Particular solutions in a convex quadrilateral

The vertices are A(0, 0), B(6, 0), C(1, 4) and D(0, 3), anticlockwise. Enclose the lowest eigenvalues of the continuum −∇² with hard walls.

Bounds are rounded outwards (lower ones down, upper ones up), and the relative error ε is rounded up.

In polar coordinates about a corner, with θ = 0 on the next side and continuous across the polygon, write [ν] = J_ν(1.32r) sin νθ. If ν is a multiple of 180°/angle, this vanishes on both adjacent sides. The sum u of the terms below solves −∇²u = 1.32²u exactly, and is fitted to be small on the walls. Every fit starts from an accurate finite-element estimate of the level.

corner | angle | terms | r, θ at (1.5, 1.5) | value there
A | 90° | 0.16[2] − 0.01[4] | 2.121, 45.0° | 0.076
B | 38.66° | 0.04[4.656] | 4.743, 20.2° | 0.015
C | 96.34° | −0.05[3.737] + 0.43[5.605] | 2.550, 56.3° | −0.004
D | 135° | 1.14[4/3] + 1.41[8/3] − 1.17[4] − 0.28[16/3] | 2.121, 45.0° | 0.912

side | u at its midpoint, corner by corner | proved bound on its size along the side
AB | 0.098 − 0.111 = −0.013 | 0.025
BC | −0.0120 + 0.0203 = 0.0083 | 0.011
CD | 0.0092 − 0.0011 = 0.0081 | 0.0083
DA | 0.0019 + 0.0016 = 0.0035 | 0.0066

On the disc of radius 1.5 about (1.5, 1.5), the angular mean of u is 0.999 J₀(1.32r), whose square integrates to 0.999²π×1.5²(J₀² + J₁²), with J₀ = 0.235 and J₁ = 0.578 at the rim. So ‖u‖ ≥ 1.65. Then ε = (wall maximum)√area/‖u‖ ≤ 0.025√13.5/1.65 ≤ 0.056, and Moler–Payne puts a level between 1.32²/(1 ± ε), in [1.65, 1.85]. It is λ₁, since finite elements prove λ₂ ≥ 3.45. Longer sums, with the wavenumber refitted, give:

terms | relative error ε | lower | upper | time
16 | 0.015 | 1.724 | 1.777 | 0.1 s
24 | 0.00065 | 1.7491 | 1.7515 | 0.1 s
32 | 2.0×10⁻⁵ | 1.750293 | 1.750364 | 0.2 s
40 | 8.3×10⁻⁶ | 1.750313 | 1.750343 | 0.2 s
48 | 5.4×10⁻⁶ | 1.750318 | 1.750338 | 0.3 s

With one corner left out and all 32 terms placed at the others, ε is 0.017 without D (ν = 4/3), 0.0045 without A (ν = 2), 0.00072 without B (ν = 4.656) and 0.00047 without C (ν = 1.868).

Higher levels are enclosed in the same way, and numbered by finite-element bounds on their neighbours.

level | the one before ≤ | the next ≥ | ε, 48 terms | enclosure
2 | 1.76 | 4.65 | 4.5×10⁻⁶ | 3.490245 to 3.490278
3 | 3.50 | 5.72 | 1.2×10⁻⁵ | 4.70857 to 4.70869
4 | 4.71 | 7.38 | 1.4×10⁻⁵ | 5.79873 to 5.79890